Forces and potentials from energy bounds for ¹Σ⁺ and ³Σ⁺ in CHeH⁷⁺ (line with spacings R and 2R, R = 0.8 bohr)

Two electrons move in the continuum around fixed nuclei: H, He and C lie on a line in that order, with spacings R and 2R, where R = 0.8. In atomic units Ĥ = h₁ + h₂ + 1/r₁₂, with h = −∇²/2 − 1/r_H − 2/r_He − 6/r_C. Energies omit the nuclear repulsion, 2/0.8 + 12/1.6 + 6/2.4 = 12.5. The point group is C∞v, of whose rotations about the z axis only multiples of 45° are used to sort the states. In each of the sectors ¹Σ⁺ (totally symmetric) and ³Σ⁺, the levels are E₀ ≤ E₁ ≤ …, with each multiplet counted once. What does an enclosure of E₀ prove about the exact state?

Bounds are rounded outwards (lower ones and ρ down, upper ones up), and the factor 2λ + 2c − s is rounded up. Relative widths come from the printed numbers.

Certified lower bounds on the levels of h include −19.673 (1σ), −7.270 (2σ), −5.791 (3σ) and −5.790 (4σ). Their sums bound the levels of Ĥ, as the repulsion is positive. Bazley's projection, 1/r₁₂ ≥ (Q r₁₂ Q)⁻¹ with Q spanned by the pairs of 33 orbitals, restores part of it:

sector | some low configurations without repulsion | Bazley's E₀ ≥ | Bazley's E₁ ≥
¹Σ⁺ | (1σ)² −39.346, 1σ 2σ −26.943, 1σ 3σ −25.464 | −36.015 | −26.065
³Σ⁺ | 1σ 2σ −26.943, 1σ 3σ −25.464, 1σ 4σ −25.463 | −26.101 | −24.524

A normalized ψ of K correlated Gaussians has λ = ⟨Ĥ⟩ and r = (Ĥ − λ)ψ. Even with half its kinetic energy, h is certified to stay above −42. So with T the electrons' kinetic energy and any s > 0, Ĥ + c ≥ (T + s)/2 for c = 84 + s/2. Given ρ ≤ E₁ and μ ≥ ⟨r|(Ĥ + c)⁻¹|r⟩, the weighted Temple inequality bounds λ − E₀ by ε = μ(ρ + c)/(ρ − λ). Where Bazley's bound on E₀ is closer, ε is the distance to that. The part χ of ψ orthogonal to the exact state lies above ρ and has ⟨χ|Ĥ − E₀|χ⟩ ≤ ε, so ‖χ‖² ≤ b = ε/(ρ − λ) and ⟨χ|T|χ⟩ ≤ τ = 2ε + (2λ + 2c − s)b. By hydrogen's inequality ⟨χ|1/r|χ⟩ ≤ ‖χ‖‖∇χ‖, its 1/r₁₂ is at most √(bτ), and its Σ1/r over both electrons twice that. For an operator A ≥ 0, √⟨A⟩ obeys the triangle inequality, so the exact mean lies between the two values (√⟨ψ|A|ψ⟩ ± √⟨χ|A|χ⟩)², once the larger is divided by 1 − b. Each step is rounded outwards, with μ covering the rounding of λ, and each ± has one more unit in its last digit for the rounding of the root before it.

¹Σ⁺ has ρ = −26.065, s = 20 and c = 94. Some smaller bases give:

K | λ | μ | ε | b | τ | √(T in ψ) ± √τ | exact T
16 | −35.7425 | 0.00342 | 0.0241 | 0.00250 | 0.290 | 5.691 ± 0.540 | [26, 39]
32 | −35.74384 | 0.000264 | 0.00186 | 0.000193 | 0.0224 | 5.691 ± 0.151 | [30.6, 34.2]
64 | −35.7439348 | 1.34×10⁻⁵ | 0.0000941 | 9.73×10⁻⁶ | 0.00113 | 5.6914 ± 0.0338 | [32.00, 32.78]

At K = 128 (17 s), λ = −35.7439388 and μ = 1.90×10⁻⁶. Rounding up, ε = 0.0000134, b = 0.0000134/9.6789388 = 1.39×10⁻⁶, τ = 2·0.0000134 + 96.52·1.39×10⁻⁶ = 0.000161 and √(bτ) = 1.50×10⁻⁵.

A | mean in ψ | its root ± √(bound in χ) | exact mean | relative width
T | 32.39240 | 5.6914 ± 0.0128 | [32.24, 32.54] | 0.93%
1/r₁₂ | 3.437610 | 1.85408 ± 0.00389 | [3.423, 3.453] | 0.87%
Σ1/r_H | 0.834908 | 0.91373 ± 0.00549 | [0.824, 0.845] | 2.5%
Σ1/r_He | 1.253625 | 1.11965 ± 0.00549 | [1.241, 1.266] | 2.0%
Σ1/r_C | 11.371965 | 3.37223 ± 0.00549 | [11.334, 11.410] | 0.67%

³Σ⁺ has ρ = −24.524, s = 20 and c = 94. Some smaller bases give:

K | λ | μ | ε | b | τ | √(T in ψ) ± √τ | exact T
32 | −26.088 | 0.00801 | 0.013 | 0.00832 | 0.990 | 4.541 ± 0.996 | [12, 31]
64 | −26.0918 | 0.000812 | 0.0092 | 0.00587 | 0.699 | 4.542 ± 0.838 | [13, 30]
128 | −26.09214 | 7.41×10⁻⁵ | 0.00329 | 0.00210 | 0.250 | 4.542 ± 0.501 | [16.3, 25.5]

At K = 256 (48 s), λ = −26.092166 and μ = 1.20×10⁻⁵. Rounding up, ε = 0.000532, b = 0.000532/1.568166 = 0.000340, τ = 2·0.000532 + 115.82·0.000340 = 0.0405 and √(bτ) = 0.00372.

A | mean in ψ | its root ± √(bound in χ) | exact mean | relative width
T | 20.6315 | 4.542 ± 0.203 | [18.8, 22.6] | 18%
1/r₁₂ | 0.77554 | 0.8806 ± 0.0611 | [0.67, 0.89] | 28%
Σ1/r_H | 1.41810 | 1.1908 ± 0.0864 | [1.21, 1.64] | 30%
Σ1/r_He | 2.57570 | 1.6049 ± 0.0864 | [2.30, 2.87] | 22%
Σ1/r_C | 6.82162 | 2.6118 ± 0.0864 | [6.37, 7.29] | 13%

The total energy E is E₀ ∈ [λ − ε, λ] plus the centres' own 12.5. The virial theorem gives the force on a uniform stretch, −R dE/dR = E + ⟨T⟩:

state | E | E + ⟨T⟩ | dE/dR | the frame tends to
¹Σ⁺ | [−23.2440, −23.2439] | [8.9960, 9.2961] | [−11.63, −11.24] | expand
³Σ⁺ | [−13.5927, −13.5921] | [5.2073, 9.0079] | [−11.3, −6.5] | expand

The exact means are ordered as follows.
T: ³Σ⁺ < ¹Σ⁺
1/r₁₂: ³Σ⁺ < ¹Σ⁺
Σ1/r_H: ¹Σ⁺ < ³Σ⁺
Σ1/r_He: ¹Σ⁺ < ³Σ⁺
Σ1/r_C: ³Σ⁺ < ¹Σ⁺